6 repelling beads joined by 8 springs into a subdivided tetrahedron

Classical beads a to f move in a plane. Each of the springs ab, af, bc, be, cd, cf, de, ef has the energy r²/2, and each of the 15 pairs of beads adds −ln r, r being their distance. Springs can cross. Enclose the lowest energy E₀.

Bounds are rounded outwards (lower ones down, upper ones up), the best c down, and energies in other dimensions up. Unless stated otherwise, gaps come from the printed bounds, and shares of the gap are rounded so that they add up.

For any w > 0, −ln r ≥ m(w) − wr²/2 with m = (1 + ln w)/2, and equality at w = 1/r². Giving each pair a weight w leaves Σ m(w) plus a quadratic form in the positions, with the matrix Ω = L − L(w), where L is the springs' graph Laplacian and L(w) that of the weights. So Ω ⪰ 0 proves E₀ ≥ Σ m(w).

Equal weights. The degrees are 2, 3, 3, 2, 3, 3, and det(λ − L) = λ(λ − 3)³(λ² − 7λ + 8). Its lowest nonzero root, 1.4384, must cover the eigenvalue 6w of L(w), so w = 0.2397 (rounded down) and E₀ ≥ −3.22.

Paths. There are 8, 6, 1 pairs at graph distances D = 1, 2, 3. Try w = c/D². By Cauchy–Schwarz a pair's r² is at most D times the sum of r² along a shortest path, so it loads each spring there by c/D, shared equally among such paths. The loads, divided by c, are
bc be cf ef: 1 + (5/3)/2 + (1/4)/3 = 1.9167
ab af cd de: 1 + (4/3)/2 + (1/2)/3 = 1.8333
Loads up to 1 keep Ω ⪰ 0, so c ≈ 0.5217. The unrounded c gives m ≈ 0.1747, −0.5184, −0.9239 and E₀ ≥ −2.64. Testing Ω directly allows c = 0.6143, for −1.42.

Free weights. E is convex in the Gram matrix of the beads, so its minimum in 5 dimensions is easy to find, and its unrounded distances give the best w, here rounded down.
pairs | D | r | w | m | r in 2D
ab af cd de | 1 | 1.365 | 0.536 | 0.1882 | 1.34
bc be cf ef | 1 | 1.374 | 0.529 | 0.1816 | 1.13–1.61
ac ae bd df | 2 | 2.328 | 0.184 | −0.3464 | 2.42
bf ce | 2 | 1.281 | 0.609 | 0.2520 | 1.15
ad | 3 | 3.443 | 0.0843 | −0.7367 | 3.56
Ω has the diagonal 0.476, 0.613, 0.613, 0.476, 0.613, 0.613, and exact elimination finds only the positive pivots 0.476, 0.160, 0.01, 0.005, 0.003. So E₀ ≥ −0.14. Weights of 14 digits (<0.01 s) give −0.13, and with the best of 150 descents in 2D,
−0.13 ≤ E₀ ≤ 0.04.

Relative to the spring energy, which the virial theorem fixes at 7.5, the gap is 43% with equal weights, 36% with paths, 19% with the best c and 2.3% with free weights. The relaxed optimum spans 3 dimensions (numerically), with Σx² = 7.00, 0.820, 0.820 along its principal axes. The trial has Σx² = 7.62, 1.33. Of the gap, from unrounded values, 2.7% is the quadratic form Ω, and the tangents lose 97.3%, led by the rows of bc (79.1%), bf (13.4%) and ac (3.5%). The best energies found in 1D (1.42) and in 3D (−0.12) obey the same bound.